Laser alignment of 1,1-dimethylcyclopropane at 500 GW/cm²

Treat 1,1-dimethylcyclopropane (SMILES CC1(C)CC1) as a rigid rotor with polarizabilities 9.66, 8.99 and 8.61 Å³ along its principal axes of inertia a, b and c (B3LYP/def2-SVPD), in a linearly polarized, nonresonant laser. With no angular momentum about the polarization, a state is a function of the polarization's direction n = (x, y, z) in that frame. In GHz, with L = −i n×∇ on the unit sphere, rounded rotational constants, a coupling of 0.3163 per Å³·GW/cm² and an isotropic shift dropped,

H = 6.13 L_x² + 5.15 L_y² + 3.78 L_z² − 166x² − 60y².

Ignoring nuclear spin, bound the ground level E, the distance δ to the lowest level that is odd under n → −n, and the alignment ⟨x²⟩. All claims are about this model, not about experiment.

Bounds, including derived ones, are rounded outwards (lower ones down, upper ones up). Percentages come from the printed numbers.

Write X = x², Y = y² and Z = z², so that X + Y + Z = 1. Since ‖(iL_x − w·yz)ψ‖² ≥ 0, L_x² ≥ w(Z − Y) − w²YZ for any real w, and cyclically for the other axes. The choices w = (−0.95, 5.086, −4.72) give

6.13 L_x² ≥ −5.8235(Z − Y) − 5.532325YZ,
5.15 L_y² ≥ 26.1929(X − Z) − 133.2170894ZX,
3.78 L_z² ≥ −17.8416(Y − X) − 84.212352XY,

so H ≥ U ≈ −121.966X − 72.018Y − 32.016Z − 5.532YZ − 133.217ZX − 84.212XY. A quadratic on a triangle is lowest at a corner, or at a stationary point of an edge or of the inside. The corners give −121.966, −72.018 and −32.016, and the stationary points −125.479 at (0.838, 0, 0.162) and −125.451 at (0.797, 0.203, 0). Hence E ≥ −125.48, where the potential alone gives −166.

The table shows what each square is worth, with the other w's optimized again. If the w's add to zero, U is the local energy of the exponential of a quadratic form, as in Barta's method. Slack is the distance to the best upper bound below, −121.52309551, relative to the zero-point energy 44.5.

choice | bound | slack
all three free | −125.48 | 8.9%
sum zero: (−0.5, 5.2, −4.7) | −125.53 | 9.0%
without 6.13 L_x² | −125.56 | 9.1%
without 5.15 L_y² | −144.7 | 52%
without 3.78 L_z² | −136.9 | 35%

Here the third free parameter gains almost nothing over Barta's form.

From above, |x|⁴ has ⟨x²⟩ = 9/11 and energy 8.93·16/7 − 166·9/11 − 60/11, so E ≤ −120.86, too high by 1.5% of the zero-point energy. To converge, keep the spherical harmonics of one parity up to degree J (Ritz's upper bound), and among the rest replace the potential by −166. That lowers H and leaves only degree J + 2 coupled, while higher degrees lie above 3.78(J + 4)(J + 5) − 166.

J (even, odd) | E | odd level | δ | time
0, 1 | [−160, −75] | [−144, −102] | [−69, 58] | 9 ms
2, 3 | [−129, −115] | [−122.7, −119.8] | [−8, 10] | 10 ms
4, 5 | [−121.68, −121.21] | [−121.477, −121.415] | [−0.27, 0.27] | 10 ms
6, 7 | [−121.5244, −121.5178] | [−121.46168, −121.46110] | [0.0561, 0.0633] | 20 ms
8, 9 | [−121.523102, −121.523059] | [−121.4615863, −121.4615836] | [0.061472, 0.061519] | 30 ms
10, 11 | [−121.52309565, −121.52309551] | [−121.46158595, −121.46158592] | [0.0615095, 0.0615098] | 30 ms

This passes the three squares at J = 4. Without the laser δ would be 8.93, so it is now 0.0069 of that. E is concave in the coefficient 166 of −x², with slope −⟨x²⟩. It is at least −119.8954 at 164 and −123.154 at 168, and at most −121.523 midway. So (−119.8954 + 121.523)/2 ≤ ⟨x²⟩ ≤ (−121.523 + 123.154)/2, and the a axis of 1,1-dimethylcyclopropane has 0.8138 ≤ ⟨x²⟩ ≤ 0.8155. The last Ritz state has means (0.815, 0.097, 0.088) for (X, Y, Z), uncertified.

Gaps and ratios use the printed bounds unless stated. Intermediate decimals and uncertified values are each rounded from full precision.